Sums of squares for a spin-½ chain with XXZ, XX and YY terms

Each site n ∈ ℤ has a spin ½, with Pauli matrices Xₙ, Yₙ, Zₙ, and

H = Σₙ [XₙXₙ₊₁Zₙ₊₂ + 0.5 XₙXₙ₊₁ − 0.5 YₙYₙ₊₁].

Bound the ground-state energy per site, e, by writing H as a constant plus squares.

Bounds are rounded outwards (lower ones down, upper ones up). Gaps come from the printed numbers.

Term by term, e ≥ −2. Anticommuting terms do better: (X₁X₂Z₃ + 0.5X₂X₃ − 0.5Y₃Y₄)² = 1.5, so e ≥ −√1.5 ≥ −1.225.

A square A†A has a nonnegative mean, and a Pauli string's lies in [−1, 1]. Write ≃ for equality once summed over translates.
A = 11 − Z₃ + 6X₂X₃ − 7Y₃Y₄ + 6X₁X₂Z₃ has A†A = 243 − 22Z₃ − 12X₁X₂ + 132X₂X₃ − 154Y₃Y₄ + 132X₁X₂Z₃ ≃ 243 − 22Z₁ + 120X₁X₂ − 154Y₁Y₂ + 132X₁X₂Z₃.
B = 6 + 2X₃X₄ + 3X₁X₂Z₃ + 3X₂X₃Z₄ + 3X₃X₄Z₅ has B†B = 67 + 12Z₅ + 24X₃X₄ + 36X₁X₂Z₃ + 36X₂X₃Z₄ + 36X₃X₄Z₅ ≃ 67 + 12Z₁ + 24X₁X₂ + 108X₁X₂Z₃.
The summand of H is then ≃ 0.00306 A†A + 0.0055 B†B − 1.11208 + 0.00132 Z₁ + 0.0008 X₁X₂ − 0.02876 Y₁Y₂ + 0.00208 X₁X₂Z₃, so e ≥ −1.11208 − 0.00132 − 0.0008 − 0.02876 − 0.00208 = −1.14504.

Matrix-product states of bond dimension χ give e ≤ −0.975 (χ = 2), −1.003 (χ = 4) and −1.007 (χ = 8 to 32). From its unrounded means, the best has ⟨A†A⟩ = 20.7 and ⟨B†B⟩ = 10.9. With their weights these contribute 0.063 + 0.060 = 0.123 to its excess of about 0.138 over −1.14504, and the leftover strings the rest. The best product state found has −0.758, which puts the correlation energy at about 0.249. Gaps to −1.007 below are fractions of that.

A semidefinite program finds the best squares built from all strings, of limited length, in a window of sites, with leftover terms of H bounded by their size:

most factors | most sites spanned | window | strings | e ≥ | gap | time
1 | 1 | 4 | 13 | −2 | 399% | 0.01 s
1 | 1 | 12 | 37 | −2 | 399% | 0.01 s
2 | 2 | 4 | 40 | −1.143 | 55% | 0.01 s
2 | 2 | 10 | 112 | −1.098 | 37% | 0.09 s
2 | 3 | 6 | 100 | −1.064 | 23% | 0.07 s
3 | 3 | 4 | 112 | −1.066 | 24% | 0.06 s
3 | 3 | 6 | 208 | −1.035 | 11% | 0.5 s
2 | 3 | 10 | 184 | −1.050 | 17% | 0.4 s
3 | 3 | 8 | 304 | −1.018 | 4.4% | 3 s
3 | 4 | 6 | 397 | −1.035 | 11% | 2 s

So −1.018 ≤ e ≤ −1.007. The lower bound comes from the row (3, 3, 8), by a separate certificate that is not printed.

uncertified mean | best row's optimum | trial state
XₙXₙ₊₁Zₙ₊₂ | −0.473 | −0.456
XₙXₙ₊₁ | −0.466 | −0.501
YₙYₙ₊₁ | 0.622 | 0.602
Zₙ | 0.384 | 0.424